The one-dimensional exponential model of H₃

Three electrons on a continuous line repel by w(r) = exp(−r/3), in atomic units. Fixed nuclei of charges 1, 1 and 1 at x = −2.75, −0.25 and 2.75 attract each with v(x) = −exp(−|x + 2.75|/3) − exp(−|x + 0.25|/3) − exp(−|x − 2.75|/3). E is the lowest quartet, and E′ the second quartet. Nuclear repulsion is not included.

Bounds, including those on v, orbital energies and Onsager's cost, are rounded outwards (lower ones down, upper ones up). Gaps and the percentage recovered come from the printed numbers.

Cutting the line at ±21 with Neumann conditions can only lower E, and v ≥ −0.004 outside. With one, two or three electrons out there, their repulsion dropped and the rest bounded as below, the energy is at least −2.452 − 0.004 = −2.456, −1.529 − 2 × 0.004 = −1.537 or −3 × 0.004 = −0.012. So a lower bound for |x| < 21 holds on the whole line, up to −2.456.

At the nuclei, v(−2.75) = −1 − exp(−5/6) − exp(−11/6) = −1.594, v(−0.25) = −exp(−5/6) − 1 − exp(−1) = −1.802 and v(2.75) = −exp(−11/6) − exp(−1) − 1 = −1.528. Inside the cuts, orbitals 1 to 6 have energies of at least −1.529, −1.263, −1.023, −0.703, −0.486, −0.311. Dropping w gives E ≥ −1.529 − 1.263 − 1.023 = −3.815.

Onsager: w is positive definite, so the three electrons with countercharges 0.8, 0.7 and 0.8 at −2.75, −0.25 and 2.75 have energy ≥ 0, self-terms included. In place of their repulsion, v becomes −0.2 exp(−|x + 2.75|/3) − 0.3 exp(−|x + 0.25|/3) − 0.2 exp(−|x − 2.75|/3), at a cost of ½(3 + 0.8² + 0.7² + 0.8²)w(0) + 0.56w(2.5) + 0.56w(3) + 0.64w(5.5) ≤ 2.937. The new levels inside the cuts give E ≥ −0.337 − 0.195 − 0.087 − 2.937 = −3.556, recovering 27% of w's effect (about 0.975).

A preliminary trial state gives E ≤ −2.83. Bazley's inequality w ≥ P[P(w + c)⁻¹P]⁻¹P − c holds for any projection P and shift c > 0. If P keeps the orbital products with energy under the cutoff −2.83 + 3c, all others stay at or above −2.83, and a finite matrix gives the bound. Projected singly, the pairs in the orbitals (1,2,3), even or odd under exchange, would trade means for harmonic means:
pair | number | ⟨w⟩ | 1/⟨1/(w + 0.1)⟩ − 0.1
(1,2) odd | 1 | 0.499 − 0.116 ≈ 0.383 | 0.332
(1,3) odd | 1 | 0.454 − 0.057 ≈ 0.397 | 0.349
(2,3) odd | 1 | 0.445 − 0.145 ≈ 0.300 | 0.219
First order is about −3.815 + 0.383 + 0.397 + 0.300 ≈ −2.735. The cutoff −2.53 keeps 26 quartets and gives −2.844. The best trial state's main configurations in the first eight orbitals have these uncertified weights.
orbitals | energy | in that matrix's lowest state | in the best trial state
(1,2,3) | −1.529 − 1.263 − 1.023 = −3.815 | 0.8223 | 0.8111
(1,3,4) | −1.529 − 1.023 − 0.703 = −3.255 | 0.1058 | 0.1093
(1,2,5) | −1.529 − 1.263 − 0.486 = −3.278 | 0.0692 | 0.0737
(1,4,5) | −1.529 − 0.703 − 0.486 = −2.718 | 0.0014 | 0.0018
(3,4,5) | −1.023 − 0.703 − 0.486 = −2.212 | left out | 0.0010
(1,3,6) | −1.529 − 1.023 − 0.311 = −2.863 | 0.0007 | 0.0008
(2,3,4) | −1.263 − 1.023 − 0.703 = −2.989 | 0.0003 | 0.0004
all others | – | 0.0003 | 0.0019

Rayleigh–Ritz with walls at ±21 gives upper bounds, and gaps are relative to w's effect, 0.975.
c | cutoff | Neumann states | lower | upper | gap | time
0.1 | −2.53 | 26 | −2.8439 | −2.8362 | 0.79% | 0.10 s
0.3 | −1.93 | 79 | −2.8407 | −2.8392 | 0.15% | 0.11 s
0.5 | −1.33 | 213 | −2.84020 | −2.83972 | 0.049% | 0.16 s
1 | 0.17 | 1132 | −2.83996 | −2.83985 | 0.011% | 1.4 s
So −2.83996 ≤ E ≤ −2.83985. The trial state has ⟨Σw⟩ ≈ 0.866 and largest natural occupations 0.999, 0.996, 0.996, 0.004, with 1.045, 0.906 and 1.049 electrons nearest to x = −2.75, −0.25 and 2.75.

The same method encloses the other state.
state | bound without w (inside the cuts) | main orbitals and weight | lower | upper | minus E
second quartet | −3.495 | (1,2,4), 56% | −2.589726 | −2.589652 | [0.250124, 0.250308]

Moving the three nuclei gives:
spacings | nuclear repulsion | that plus E | E′ − E
1.5, 2 | w(1.5) + w(2) + w(3.5) = 1.4314 | [−1.66530, −1.66483] | [0.19072, 0.19149]
2, 2.5 | w(2) + w(2.5) + w(4.5) = 1.1711 | [−1.79452, −1.79417] | [0.22137, 0.22194]
2.5, 3 | w(2.5) + w(3) + w(5.5) = 0.962357 | [−1.87761, −1.87749] | [0.250124, 0.250308]
3, 3.5 | w(3) + w(3.5) + w(6.5) = 0.7938 | [−1.92878, −1.92862] | [0.27153, 0.27194]
4, 4.5 | w(4) + w(4.5) + w(8.5) = 0.5455 | [−1.97517, −1.97506] | [0.29590, 0.29618]
The total falls at each step outwards.